Pairing the squares of a quadratic Hamiltonian

A particle in the plane has coordinates x, y and momenta p, q, with [x, p] = [y, q] = i. Find the lowest energy E₀ of H = (−4y + p + q)² + q² + (x + 2y)² + y².

E₀ is rounded down, and the product state's energy is rounded up. Percentages come from the rounded numbers as printed.

Number the squared operators in order, with [Lⱼ, Lₖ] = icⱼₖ. Then Lⱼ² + Lₖ² ≥ |cⱼₖ|, the difference being (Lⱼ ± iLₖ)†(Lⱼ ± iLₖ). The pairings give
  c₁₂ = −4 and c₃₄ = 0: H ≥ 4
  c₁₃ = −1 − 2 = −3 and c₄₂ = 1: H ≥ 4
  c₁₄ = −1 and c₂₃ = −2: H ≥ 3

Rotating L₂, L₃ and L₄ keeps H, and turns the first pairing's bound into n·(e ± b) for any unit vector n, where e and b are the two columns above. A rotation of all four makes two pairs that commute with each other, so the best n is sharp. Here e + b = (−4, −2, −3) and e − b = (−4, −4, 1), with squared lengths 29 and 33. So E₀ = √33 > 5.744.

With symmetrized products, H = x² + 4xy + 21y² − 8yp − 8yq + p² + 2pq + 2q². The best centred product state has √(1·1) + √(21·2 − 4²) = 1 + √26 < 6.100, which is 6.2% too high, while the best plain pairing, 4, is 30% too low.